Delsarte–Yudin bounds for 76 particles on the sphere S² with the Riesz repulsion 1/r²

N = 76 classical particles lie on the unit sphere in ℝ³, and r is the chord between two. The energy E sums 1/r² over all 2850 pairs, and E₀ is its minimum.

Bounds are rounded outwards (lower ones down, upper ones up). Gaps come from the printed bounds.

With t = x·y = 1 − r²/2, a pair has f(t) = 1/(2 − 2t). The zonal polynomials of S² are P₁ = t, P₂ = (3t² − 1)/2, P₃ = (5t³ − 3t)/2, P₄ = (35t⁴ − 30t² + 3)/8, P₅ = (63t⁵ − 70t³ + 15t)/8, P₆ = (231t⁶ − 315t⁴ + 105t² − 5)/16, P₇ = (429t⁷ − 693t⁵ + 315t³ − 35t)/16, … By the addition theorem, each structure factor S_k = 1 + (1/38) Σ_pairs P_k(t) is a sum of squares. For h = Σ c_k P_k,
E = 2888 c₀ − 38 h(1) + Σ_pairs (f − h) + 38 Σ_(k≥1) c_k S_k,
so E₀ ≥ 2888 c₀ − 38 h(1) if h ≤ f and c₁, c₂, … ≥ 0.

Where should h touch f? The uniform moments are ⟨t^j⟩ = 0, 1/3, 0, 1/5, 0, 1/7, 0, 1/9, 0, … If S₁ to S_m vanished, a particle's 75 partners would have Σ t^j = 76⟨t^j⟩ − 1 = −1, 73/3, −1, 71/5, −1, 69/7, −1, 67/9, −1, … up to j = m. Rule m, the Gauss or Radau quadrature for these sums, puts w partners at each root t of a polynomial. As f's derivatives are nonnegative, its Hermite interpolant there is an h ≤ f. Each has c_k ≥ 0, and proves E₀ ≥ 38 Σ w f. The last column is the rule's own 1 + Σ w P_(m+1)(t), which no real configuration can make negative. The table skips some m, and its entries are calculated from the unrounded t and w.
m | polynomial | t (w) | f(t) | lower bound | S_(m+1)
1 | 75t + 1 | −0.013 (75) | 0.4934 | 1406 | −36
2 | (t + 1)(111t − 35) | −1 (18.74), 0.315 (56.26) | 0.2500, 0.7303 | 1739 | −40
3 | 108t² + 3t − 35 | −7/12 (37.46), 5/9 (37.54) | 0.3158, 1.125 | 2054 | −28
4 | (t + 1)(175t² − 64t − 35) | −1 (8.32), −0.300 (38.38), 0.666 (28.3) | 0.2500, 0.3845, 1.497 | 2249 | −29
6 | (t + 1)(280t³ − 105t² − 120t + 21) | −1 (4.67), −0.582 (24.58), 0.162 (29.04), 0.795 (16.7) | 0.2500, 0.3160, 0.5966, 2.443 | 2548 | −23
7 | 525t⁴ + 35t³ − 435t² − 15t + 42 | −0.864 (12.98), −0.352 (24.35), 0.317 (24.38), 0.832 (13.29) | 0.2683, 0.3699, 0.7318, 2.972 | 2653 | −19
11 | 4620t⁶ + 693t⁵ − 5985t⁴ − 630t³ + 1890t² + 105t − 85 | −0.934 (6.32), −0.671 (13.32), −0.260 (17.29), 0.204 (17.33), 0.618 (13.54), 0.894 (7.21) | 0.2585, 0.2992, 0.3967, 0.6282, 1.308, 4.708 | 2850.0 | −12
14 | degree 8 | −1 (1.1), −0.896 (6.51), …, 0.383 (12.99), 0.691 (10.11), 0.905 (6) | 0.2500, 0.2637, …, 0.8109, 1.616, 5.245 | 2879.83 | −3.6
15 | degree 8 | −0.969 (3.03), −0.837 (6.97), …, 0.396 (12.52), 0.694 (9.9), 0.905 (5.96) | 0.2540, 0.2722, …, 0.8274, 1.634, 5.264 | 2880.58 | 6.8
At m = 16, the rule has a root outside (−1, 1). Rule 15 has S₁₇ = 15, S₁₈ = −6.5, S₁₉ = −3.7, S₂₀ = 2.0, S₂₁ = −1.5.

For an explicit h of degree 6, round the nodes to −1, −0.6, −0.6, 0.2, 0.2, 0.8, 0.8 (doubled where h is tangent). Calculated unrounded and shown to 4 decimals, f's divided differences are
order 0: 0.25, 0.3125, 0.3125, 0.625, 0.625, 2.5, 2.5
order 1: 0.1563, 0.1953, 0.3906, 0.7813, 3.125, 12.5
order 2: 0.0977, 0.2441, 0.4883, 3.9063, 15.625
order 3: 0.1221, 0.3052, 2.4414, 19.5313
order 4: 0.1526, 1.5259, 12.207
order 5: 0.7629, 7.6294
order 6: 3.8147
h = 0.25 + 0.1563(t + 1) + 0.0977(t + 1)(t + 0.6) + 0.1221(t + 1)(t + 0.6)² + 0.1526(t + 1)(t + 0.6)²(t − 0.2) + 0.7629(t + 1)(t + 0.6)²(t − 0.2)² + 3.8147(t + 1)(t + 0.6)²(t − 0.2)²(t − 0.8)
= 0.4648 + 0.752t + 0.6287t² − 1.8921t³ − 1.2207t⁴ + 4.5776t⁵ + 3.8147t⁶
= 0.9752 + 1.5785 P₁ + 1.5381 P₂ + 1.2777 P₃ + 0.91 P₄ + 0.5813 P₅ + 0.2642 P₆.
Here f − h = (t + 1)(t + 0.6)²(t − 0.2)²(t − 0.8)² f⁽⁷⁾(ξ)/5040 ≥ 0, h(1) = 7.125 and E₀ ≥ 2545.

Rule 15 violates S₁₈ ≥ 0. Linear programs go further, with h ≤ f proved in interval arithmetic.
degree | k > 15 held at S_k ≈ 0 | nearest shells t (w) with w ≥ 0.01, uncertified | lower bound | next S_k ≤ −0.002 (k ≤ 40) | seconds
18 | 18 | 0.397 (12.44), 0.694 (9.87), 0.905 (5.96) | 2880.64 | S₁₉ = −10 | 0.1
19 | 18, 19 | 0.402 (12.14), 0.695 (9.8), 0.905 (5.95) | 2880.79 | S₂₀ = −9.1 | 0.1
20 | 18, 19, 20 | 0.414 (11.29), 0.697 (9.68), 0.905 (5.93) | 2880.97 | S₂₁ = −9.0 | 0.1
21 | 18, 19, 20, 21 | 0.443 (8.52), 0.699 (9.46), 0.905 (5.92) | 2881.20 | S₂₂ = −7.8 | 0.1
40 | 18, 19, 20, 21, 22, 23, 24, 25, 26, 27, 30, 31, 35, 36, 37, 38, 39, 40 | 0.641 (5.11), 0.724 (5.61), 0.906 (5.83) | 2882.00 | – | 0.3

The best of 1000 numerical descents has, numerically, the point group C2, 38 kinds of site and the Delaunay coordinations 5 (×12), 6 (×64), with t from −1 to 0.921. Its verified energy gives 2882.00 ≤ E₀ ≤ 2887.30. Relative to the upper bound, the gap is 51% at degree 1, 40% at 2, 29% at 3, 22% at 4, 12% at 6, 8.1% at 7, 1.3% at 11, 0.26% at 14, 0.23% at 15, 0.23% at 18, 0.23% at 19, 0.22% at 20, 0.21% at 21 and 0.18% at 40.

Of the remaining gap of 5.30, Σ (f − h) supplies 39.9% (all shares are uncertified, and from unrounded values). Here the trial's pairs are assigned to the relaxed optimum's nearest shell in t, for the first 7 of 18:
r | partners, relaxed | partners, trial | share of gap
0.434 | 5.83 | 5.84 | 36.8%
0.742 | 5.61 | 5.47 | 2.8%
0.847 | 5.11 | 5.53 | 0.2%
1.066 | 0.81 | 2.97 | under 0.1%
1.101 | 9.27 | 6.32 | under 0.1%
1.225 | 3.83 | 4.76 | under 0.1%
1.364 | 2.49 | 3.58 | under 0.1%
The S_k supply 60.1%, with 24.1% from those that the next table leaves out. Forbidding P_k at degree 40 adds the last column to the relative gap. A 0 means zero within the solvers' tolerance.
k | c_k | relaxed S_k | trial S_k | share of gap | loss
1 | 2.27 | 0 | 2.8×10⁻⁷ | under 0.1% | 69%
2 | 2.60 | 0 | 0.00017 | 0.3% | 47%
11 | 0.334 | 0 | 0.025 | 6.0% | 1.7%
13 | 0.0992 | 0 | 0.023 | 1.6% | 0.45%
14 | 0.0410 | 0 | 0.14 | 4.2% | 0.11%
15 | 0.0109 | 0 | 2.7 | 21.4% | 0.0058%
16 | 0 | 13 | 7.8 | 0% | 0
17 | 0 | 1.1 | 1.5 | 0% | 0
18 | 0.00469 | 0 | 0.75 | 2.5% | 0.024%

No slack term can exceed the gap, so a ground state has every r ≥ 0.23 (by interval bounds on the last f − h; the trial's least is 0.398) and S₁ ≤ 5.30/(38c₁) ≤ 0.062, or |Σx| ≤ 2.2.